CH₂⁷⁺ as a scalene triangle, lowest π state: a lower bound from the local energy, built term by term

An electron moves around these fixed nuclei, with positions (x, y, z) in bohr:
  1: charge 6 at (−0.007, 0.001, 0)
  2: charge 1 at (0.648, 0.46, 0)
  3: charge 1 at (0.845, −0.596, 0)
E is the lowest level that is odd in z. In atomic units, without the constant repulsion between the nuclei, H = −∇²/2 + V, where V is the sum over the nuclei of −(charge)/(distance from the nucleus). The lowest such state is χ = z times a positive function, as it has no nodes beyond those that its symmetry forces. Since ∇²χ = 0, ∇²(χf) = χΔf, where Δf = ∇²f + 2∇χ·∇f/χ.
A variational calculation with many Gaussians gives E ≈ −6.364 (computed). The task is to prove a lower bound without a basis set.

Terms that are alike share a coefficient, and are written as sums:
  Σ is over all the nuclei
  Σ_A is over nucleus 1
  Σ_B is over nucleus 2
  Σ_C is over nucleus 3
  Σ_K is over the pair (1, 2), 0.80 apart
  Σ_L is over the pair (1, 3), 1.0 apart
  Σ_T is over the triple (1, 2, 3)
Inside a sum, a, b and d are the electron's distances from the first, second and third nucleus. So |∇a| = 1 and Δa = 4/a, and c = ∇a·∇b is the cosine of the angle between the directions to the two nuclei. Also r² = x² + y² + z².

The local energy of φ = χ exp(−S) is
  W = Hφ/φ = V + ΔS/2 − |∇S|²/2.
For any state ψ of this symmetry, integration by parts gives ⟨ψ|H − W|ψ⟩ = ∫|∇ψ − ψ∇φ/φ|²/2 ≥ 0, so E ≥ inf W (Barta's inequality). Here S must be finite inside the region. It may have cusps, but no kink across a surface, which would add a delta function to W. W is concave in the coefficients of S, so optimizing them is a convex problem with one constraint for each configuration, and only a few constraints are active. Adding a multiple of f to S changes W at the rate Δf/2 − ∇S·∇f. It can raise the best bound by at most its coefficient times the sum of these rates, weighted by the active constraints' Lagrange multipliers. Limits are for ε → 0⁺. Where W diverges, the constraint is that its leading coefficient is not negative, and the rates are those of that coefficient. The rates use the printed coefficients. Multipliers and optimized values are only computed. The multipliers add up to 1, apart from those where W diverges, and negligible ones are left out. “Proved” means that W ≥ the bound was verified for all configurations by interval arithmetic on boxes, with 1/r as a coordinate far away, and with each pole bounded through its coefficient. Proved bounds are rounded down, and the gaps and their percentages come from the bounds and E as printed.

Start with S = α Σ_A(a) + β Σ_B(a) + γ Σ_C(a), a product of orbitals on all the nuclei. W's poles at the nuclei must not be negative, so α ≥ 3, β ≥ 1/2 and γ ≥ 1/2. But far away all the ∇a are parallel, so |∇S|² tends to at least 16, and the best bound is only −8. S needs each cusp only near its own nucleus.

Each new term comes from a scan of simple ones, with additive constants sized from the variational calculation. Every candidate in turn is added, with all the coefficients roughly optimized, and one is picked by how close its bound comes to the computed E, with a penalty for a long formula. The other candidates shown are sampled afterwards, favouring those that gain, but leaving out any that beat it or nearly tie. Pairs of the candidates shown are tried too, though some may be skipped. A pair is kept only if it looks clearly better than those tried that include the term picked and have no tiny coefficient. The search also tries dropping a term that it added earlier. These tries are reported only when they are adopted.

Round 1. About 320 candidates are tried for a term δf, including these:
  f = ln(5 Σ_A(exp(−1.5a)) + Σ_B(exp(−1.5a)) + Σ_C(exp(−1.5a))).
  f = Σ_K((a − b)⁴), Δf = Σ_K(16(a − b)³/a − 16(a − b)³/b + 24(1 − c)(a − b)²).
  f = Σ_L((a − b)²/(a + b)²), Δf = Σ_L(8(a − b)/(a(a + b)²) − 8(a − b)/(b(a + b)²) + 4(1 − c)/(a + b)² − 8(a − b)²/(a(a + b)³) − 8(a − b)²/(b(a + b)³) + 12(1 + c)(a − b)²/(a + b)⁴).
  f = ln(2 Σ_A(exp(−3a)) + Σ_B(exp(−3a)) + Σ_C(exp(−3a))).
With all the coefficients optimized again:
  f | best δ | bound
  ln(5 Σ_A(exp(−1.5a)) + Σ_B(exp(−1.5a)) + Σ_C(exp(−1.5a))) | −0.81 | −6.45
  Σ_K((a − b)⁴) | −0.13 | −7.33
  Σ_L((a − b)²/(a + b)²) | −0.33 | −7.31
  ln(2 Σ_A(exp(−3a)) + Σ_B(exp(−3a)) + Σ_C(exp(−3a))) | −0.21 | −6.49
Keep ln(5 Σ_A(exp(−1.5a)) + Σ_B(exp(−1.5a)) + Σ_C(exp(−1.5a))), so that S = α Σ_A(a) + β Σ_B(a) + γ Σ_C(a) + δ ln(5 Σ_A(exp(−1.5a)) + Σ_B(exp(−1.5a)) + Σ_C(exp(−1.5a))).
With δ = −0.8, γ = 0.09, β = 0.13 and α = 1.97, E ≥ −6.45 is proved, which leaves a gap of 0.086 to the computed E.
At the optimum, the active constraints are:
  (1) (0.41, 0.05, 0.67), 0.79 from nucleus 1: multiplier 0.71
  (2) (−0.42, −0.04, 0), 0.42 from nucleus 1: multiplier 0.29

Round 2. About 310 candidates are tried for a term ηf, including these:
  f = ln(Σ(1/(3 + a)⁴)), for which, with m for the sum, ∇m = Σ((−4/(3 + a)⁵)∇a), Δm = Σ(20/(3 + a)⁶ − 16/(a(3 + a)⁵)) and Δf = Δm/m − |∇m|²/m².
  f = Σ_B(ln(0.5 + a)), Δf = Σ_B(4/(a(0.5 + a)) − 1/(0.5 + a)²).
  f = Σ_K(a/(2 + b)), Δf = Σ_K(4/(a(2 + b)) − 4a/(b(2 + b)²) − 2c/(2 + b)² + 2a/(2 + b)³).
  f = Σ_C(ln(0.5 + a)), Δf = Σ_C(4/(a(0.5 + a)) − 1/(0.5 + a)²).
  f = Σ_K(ln(a + b)), Δf = Σ_K(4/(a(a + b)) + 4/(b(a + b)) − 2(1 + c)/(a + b)²).
One more from the sample is left out, because its weighted sum of rates is unreliable.
With all the coefficients optimized again:
  f | rates at (1), (2) | weighted sum | best η | bound
  ln(Σ(1/(3 + a)⁴)) | 0.18, −0.13 | 0.090 | 0.19 | −6.431
  Σ_B(ln(0.5 + a)) | 0.17, −1.1 | −0.20 | −0.069 | −6.437
  Σ_K(a/(2 + b)) | −0.29, 0.44 | −0.078 | −0.56 | −6.414
  Σ_C(ln(0.5 + a)) | 0.16, −0.93 | −0.16 | −0.10 | −6.437
  Σ_K(ln(a + b)) | −0.56, −0.77 | −0.62 | −0.058 | −6.411
Keep Σ_K(ln(a + b)), so that S = α Σ_A(a) + β Σ_B(a) + γ Σ_C(a) + δ ln(5 Σ_A(exp(−1.5a)) + Σ_B(exp(−1.5a)) + Σ_C(exp(−1.5a))) + η Σ_K(ln(a + b)).
With η = −0.059, δ = −0.8, γ = 0.09, β = 0.163 and α = 2, E ≥ −6.414 is proved, which leaves a gap of 0.050.
At the optimum, the active constraints are:
  (1) (0.43, 0, 0.73), 0.85 from nucleus 1: multiplier 0.53
  (2) (−0.45, −0.19, 0), 0.48 from nucleus 1: multiplier 0.31
  (3) (−0.4, −0.5, 0), 0.64 from nucleus 1: multiplier 0.08
  (4) (0.3, 0.3, 0), 0.38 from nucleus 2: multiplier 0.08

Round 3. About 310 candidates are tried for a term ζf, including these:
  f = Σ_C(1/(0.5 + a²)), Δf = Σ_C(8a²/(0.5 + a²)³ − 10/(0.5 + a²)²).
  f = Σ_K(ln(a² + b²)), Δf = Σ_K(20/(a² + b²) − 4a²/(a² + b²)² − 4b²/(a² + b²)² − 8abc/(a² + b²)²).
  f = Σ_L(ln(a + b)), Δf = Σ_L(4/(a(a + b)) + 4/(b(a + b)) − 2(1 + c)/(a + b)²).
  f = ln(Σ(1/(2 + a²))), for which, with m for the sum, ∇m = Σ((−2a/(2 + a²)²)∇a), Δm = Σ(8a²/(2 + a²)³ − 10/(2 + a²)²) and Δf = Δm/m − |∇m|²/m².
  f = Σ_L(a/(2 + b)), Δf = Σ_L(4/(a(2 + b)) − 4a/(b(2 + b)²) − 2c/(2 + b)² + 2a/(2 + b)³).
With all the coefficients optimized again:
  f | rates at (1), (2), (3), (4) | weighted sum | best ζ | bound
  Σ_C(1/(0.5 + a²)) | 0.32, 0.94, 0.71, −0.19 | 0.50 | 0.028 | −6.402
  Σ_K(ln(a² + b²)) | −1.4, −2.7, −2.9, 29 | 0.51 | 0.0054 | −6.409
  Σ_L(ln(a + b)) | −0.56, −0.69, −0.73, 1.6 | −0.44 | −0.064 | −6.396
  ln(Σ(1/(2 + a²))) | −0.040, 0.25, 0.38, −1.7 | −0.049 | −0.069 | −6.408
  Σ_L(a/(2 + b)) | −0.31, 0.23, −0.064, 0.61 | −0.049 | −0.40 | −6.400
Keep Σ_L(ln(a + b)), so that S = α Σ_A(a) + β Σ_B(a) + γ Σ_C(a) + δ ln(5 Σ_A(exp(−1.5a)) + Σ_B(exp(−1.5a)) + Σ_C(exp(−1.5a))) + η Σ_K(ln(a + b)) + ζ Σ_L(ln(a + b)).
With ζ = −0.06, η = −0.04, δ = −0.8, γ = 0.12, β = 0.155 and α = 2.02, E ≥ −6.398 is proved, which leaves a gap of 0.034.
At the optimum, the active constraints are:
  (1) (0.37, 0.07, 0.78), 0.87 from nucleus 1: multiplier 0.93
  (2) (−0.5, −0.1, 0), 0.50 from nucleus 1: multiplier 0.06
  (3) (0.3, −0.2, 0), 0.37 from nucleus 1: multiplier 0.01
  (4) (ε − 0.007, 0.001, 0), on nucleus 1: εW → 2α − 2.72δ + 2.5η + 1.92ζ − 6 (to three digits), multiplier 0.37

Round 4. About 310 candidates are tried for a term κf, including these:
  f = x²/√(0.1 + r²), Δf = −9x²/((0.1 + r²)√(0.1 + r²)) + 3r²x²/((0.1 + r²)²√(0.1 + r²)) + 2/√(0.1 + r²).
  f = ln(Σ_A(exp(−4a)) + 0.5 Σ_B(exp(−4a)) + Σ_C(exp(−4a))).
  f = x²/√(0.5 + r²), Δf = −9x²/((0.5 + r²)√(0.5 + r²)) + 3r²x²/((0.5 + r²)²√(0.5 + r²)) + 2/√(0.5 + r²).
  f = ln(Σ_A(exp(−6a)) + Σ_B(exp(−6a)) + 2 Σ_C(exp(−6a))).
With all the coefficients optimized again:
  f | rates at (1), (2), (3), (4) | weighted sum | best κ | bound
  x²/√(0.1 + r²) | 0.15, −5.8, −2.8, 0 | −0.24 | no gain (meaning under about 1% of what is left to gain)
  ln(Σ_A(exp(−4a)) + 0.5 Σ_B(exp(−4a)) + Σ_C(exp(−4a))) | 4.0, −2.0, −7.3, −7.7 | 0.68 | 0.022 | −6.383
  x²/√(0.5 + r²) | 0.10, −3.5, −0.95, 0 | −0.13 | no gain
  ln(Σ_A(exp(−6a)) + Σ_B(exp(−6a)) + 2 Σ_C(exp(−6a))) | 7.4, −3.4, −6.4, −12 | 2.2 | 0.0052 | −6.388
Keep ln(Σ_A(exp(−4a)) + 0.5 Σ_B(exp(−4a)) + Σ_C(exp(−4a))), so that S = α Σ_A(a) + β Σ_B(a) + γ Σ_C(a) + δ ln(5 Σ_A(exp(−1.5a)) + Σ_B(exp(−1.5a)) + Σ_C(exp(−1.5a))) + η Σ_K(ln(a + b)) + ζ Σ_L(ln(a + b)) + κ ln(Σ_A(exp(−4a)) + 0.5 Σ_B(exp(−4a)) + Σ_C(exp(−4a))).
With κ = 0.022, ζ = −0.056, η = −0.05, δ = −0.958, γ = 0.108, β = 0.1425 and α = 1.8985, E ≥ −6.3836 is proved, which leaves a gap of 0.020.
At the optimum, the active constraints are:
  (1) (0.014, −0.032, 0.717), 0.72 from nucleus 1: multiplier 0.891
  (2) (0.6, −0.3, 0.7), 0.80 from nucleus 3: multiplier 0.07
  (3) (0.2, 0, 0), 0.21 from nucleus 1: multiplier 0.03
  (4) (0.5, −0.3, 0), 0.45 from nucleus 3: multiplier 0.009
  (5) (ε − 0.007, 0.001, 0), on nucleus 1: εW → 2α − 2.72δ + 2.5η + 1.92ζ − 7.72κ − 6 (to three digits), multiplier 0.23

Round 5. About 290 candidates are tried for a term νf, including these:
  f = Σ_K(1/(a + b)), Δf = Σ_K(−4/(a(a + b)²) − 4/(b(a + b)²) + 4(1 + c)/(a + b)³).
  f = Σ_K(ln(a² + b²)).
  f = Σ_L((a − b)³), Δf = Σ_L(−12a²/b + 48a + 12b²/a − 48b − 12ac + 12bc).
  f = Σ_T(ln(a² + b² + d²)).
  f = Σ_C(1/(1 + a²)), Δf = Σ_C(8a²/(1 + a²)³ − 10/(1 + a²)²).
Two more from the sample are left out, because their weighted sums of rates are unreliable.
With all the coefficients optimized again:
  f | rates at (1), (2), (3), (4), (5) | weighted sum | best ν | bound
  Σ_K(1/(a + b)) | 0.86, 0.77, −16, −0.16, −3.1 | −0.37 | −0.035 | −6.3755
  Σ_K(ln(a² + b²)) | −1.7, −2.1, 22, 2.7, 0 | −0.98 | −0.0013 | −6.3820
  Σ_L((a − b)³) | −1.54, 0.503, −3.38, 1.26, 6.49 | 0.066 | no gain
  Σ_T(ln(a² + b² + d²)) | −1.1, −0.65, 15, 10, 0 | −0.49 | −0.0018 | −6.3822
  Σ_C(1/(1 + a²)) | 0.34, −0.51, −2.2, −4.6, 0 | 0.16 | 0.015 | −6.3810
Keep Σ_K(1/(a + b)), so that S = α Σ_A(a) + β Σ_B(a) + γ Σ_C(a) + δ ln(5 Σ_A(exp(−1.5a)) + Σ_B(exp(−1.5a)) + Σ_C(exp(−1.5a))) + η Σ_K(ln(a + b)) + ζ Σ_L(ln(a + b)) + κ ln(Σ_A(exp(−4a)) + 0.5 Σ_B(exp(−4a)) + Σ_C(exp(−4a))) + ν Σ_K(1/(a + b)).
With ν = −0.035, κ = 0.02, ζ = −0.053, η = −0.104, δ = −0.94, γ = 0.11, β = 0.1623 and α = 1.93, E ≥ −6.3761 is proved, which leaves a gap of 0.012.

So far, S = 1.93 Σ_A(a) + 0.1623 Σ_B(a) + 0.11 Σ_C(a) − 0.94 ln(5 Σ_A(exp(−1.5a)) + Σ_B(exp(−1.5a)) + Σ_C(exp(−1.5a))) − 0.104 Σ_K(ln(a + b)) − 0.053 Σ_L(ln(a + b)) + 0.02 ln(Σ_A(exp(−4a)) + 0.5 Σ_B(exp(−4a)) + Σ_C(exp(−4a))) − 0.035 Σ_K(1/(a + b))
gives E ≥ −6.3761. The gap is 0.19% of the binding energy, −E.

The search went further. Those steps are left out, as each gained little or was not proved, but they did lead to a better bound. The best one proved is E ≥ −6.3745, which leaves a gap of 0.011, and comes from
  S = 1.9402 Σ_A(a) + 0.1622 Σ_B(a) + 0.1115 Σ_C(a) − 0.937 ln(5 Σ_A(exp(−1.5a)) + Σ_B(exp(−1.5a)) + Σ_C(exp(−1.5a))) − 0.103 Σ_K(ln(a + b)) − 0.054 Σ_L(ln(a + b)) + 0.025 ln(Σ_A(exp(−4a)) + 0.5 Σ_B(exp(−4a)) + Σ_C(exp(−4a))) − 0.035 Σ_K(1/(a + b)) − 0.002 ln(Σ_A(exp(−6a)) + Σ_B(exp(−6a)) + 2 Σ_C(exp(−6a))).